Cutting 2,7-naphthoquinodimethane into fragments: lower bounds in the Hubbard model

The molecule is C₁₂H₁₀, with the SMILES [CH2]c1ccc2ccc([CH2])cc2c1. Its 12 carbons, numbered in that order, have one π orbital each, and the 13 bonds are 1–2–…–9, 10–11–12, 2–12, 5–11 and 8–10. The Hamiltonian is H = −t Σ hᵢⱼ + U Σ nᵢ↑nᵢ↓, where hᵢⱼ = Σσ (c†ᵢσ cⱼσ + h.c.) hops along a bond. Here t = 1 and U = 8, so energies are in units of t.

We bound E₀, the lowest energy of this finite lattice model with 12 π electrons, using interacting pieces of at most six atoms.

Bounds are rounded outwards (lower ones down, upper ones up, after a tiny safety margin that can shift even round values). Gaps and percentages come from the printed numbers.

From above, the best determinant found, with Sᶻ = 1, gives −3.181 and a Lanczos vector of spin 1 over 853,776 determinants gives E₀ ≤ −4.056, with a hopping energy of −7.71. For a lower bound, put xᵢ = nᵢ − 1 and qᵢ = xᵢ²/2. Since Σxᵢ = 0, the on-site terms equal 8Σqᵢ. If H is cut into pieces, E₀ is at least the sum of their lowest eigenvalues, each taken over all electron numbers N and spins S (Anderson's bound).

Start with the stars (an atom and its neighbours). A piece that lies inside a larger one is dropped. Each term is shared equally among those of the 10 pieces that contain it. Like pieces share a row.

piece | how many | N, S | energy ≥
−h₁₂ − (1/2)(h₂₃ + h₂,₁₂) + 8q₁ + (8/3)(q₂ + q₃ + q₁₂) | 2 | 4, 1 | −0.9052
−(1/2)(h₂₃ + h₃₄) + (8/3)(q₂ + q₃ + q₄) | 2 | 3, 1/2 | −0.4988
−(1/2)(h₂,₁₂ + h₁₁,₁₂) + (8/3)(q₂ + q₁₂) + 2q₁₁ | 4 | 3, 1/2 | −0.5282
−(1/2)(h₄₅ + h₅₆ + h₅,₁₁) + (8/3)(q₄ + q₆) + 2(q₅ + q₁₁) | 2 | 4, 1 | −0.7546

So E₀ ≥ −2×0.9052 − 2×0.4988 − 4×0.5282 − 2×0.7546 = −6.4300. The pieces' ground states disagree: ⟨h₂₃⟩ is 0.59 in {1, 2, 3, 12} but 0.89 in {2, 3, 4} (the symmetry-averaged trial state has 0.51), and ⟨q₅⟩ is 0.050 in {3, 4, 5} but 0.109 in {4, 5, 6, 11} (the trial state has 0.048). Moving a little of a term to the piece where it contributes the higher energy raises the sum.

The next table tunes the shares, then adds a free-electron piece that spans the whole graph (its minimum is −Σ|one-electron levels|), and then lets overlapping pieces trade terms Sᵢ·Sⱼ, xᵢxⱼ and longer hops that cancel in the sum. A linking piece is a bond that those rings miss, with its neighbours if that makes at most six.

pieces | how many | atoms in each | equal | tuned | free piece | trades | gap/hopping energy | seconds
bonds | 13 | 2 | −11.555 | −11.384 | −10.464 | −10.464 | 83% | 0.8
stars | 10 | 3–4 | −6.430 | −5.001 | −5.001 | −4.931 | 11% | 3.4
connected triples | 18 | 3 | −7.230 | −6.084 | −6.084 | −6.008 | 25% | 3.3
hexagons with linking pieces | 4 | 4–6 | −5.754 | −5.023 | −5.023 | −4.925 | 11% | 6.2
connected sets of four | 26 | 4 | −6.796 | −4.873 | −4.873 | −4.643 | 7.6% | 12
bonds with all their neighbours | 11 | 4–6 | −6.001 | −4.567 | −4.567 | −4.437 | 4.9% | 15

For the bonds with all their neighbours, the three steps remove 74%, 0% and 7% of the equal shares' gap. The connected sets of four end above the hexagons with linking pieces, although the latter have up to six atoms.

Here is a whole certificate on the bonds with all their neighbours, with the shares from the column “tuned” rounded. Copies are images under the symmetry (1↔9, 2↔8, 3↔7, 4↔6, 10↔12). A piece's slack is its mean in the symmetry-averaged trial state less its bound.

piece | copies | N, S | energy ≥ | slack
−0.63h₁₂ − 0.72h₂₃ − 0.42h₂,₁₂ − 0.36h₃₄ + 4.98q₁ + 5.24q₂ + 5.86q₃ − 0.19q₄ + 0.59q₁₂ | 2 | 5, 1/2 | −0.738 | 0.053
−0.37h₁₂ − 0.21h₂₃ − 0.41h₂,₁₂ − 0.17h₁₁,₁₂ + 3.02q₁ + 2.86q₂ + 0.2q₃ − 0.08q₁₁ + 3.18q₁₂ | 2 | 4, 1 or 6, 1 | −0.397 | 0.034
−0.07h₂₃ − 0.21h₃₄ − 0.12h₄₅ − 0.02q₂ + 1.32q₃ + 1.75q₄ + 0.11q₅ | 2 | 4, 0 | −0.154 | 0.021
−0.17h₂,₁₂ − 0.28h₅,₁₁ − 0.33h₁₀,₁₁ − 0.5h₁₁,₁₂ − 0.08q₂ + 0.22q₅ + 0.64q₁₀ + 4.1q₁₁ + 3.59q₁₂ | 2 | 4, 1 or 6, 1 | −0.451 | 0.075
−0.43h₃₄ − 0.63h₄₅ − 0.25h₅₆ − 0.22h₅,₁₁ + 0.62q₃ + 6q₄ + 3.67q₅ + 0.44q₆ − 0.04q₁₁ | 2 | 5, 1/2 | −0.551 | 0.080
0.04q₁₁ | 1 | 1, 1/2 | −0.001 | 0.003

So E₀ ≥ −2×0.738 − 2×0.397 − 2×0.154 − 2×0.451 − 2×0.551 − 0.001 = −4.583. The slacks of all copies add up to 0.529, which is this certificate's gap up to rounding, and 30% of that lies in the piece on {3, 4, 5, 6, 11} and its image. The best entry in the table of all the cuts gives −4.437 ≤ E₀ ≤ −4.056.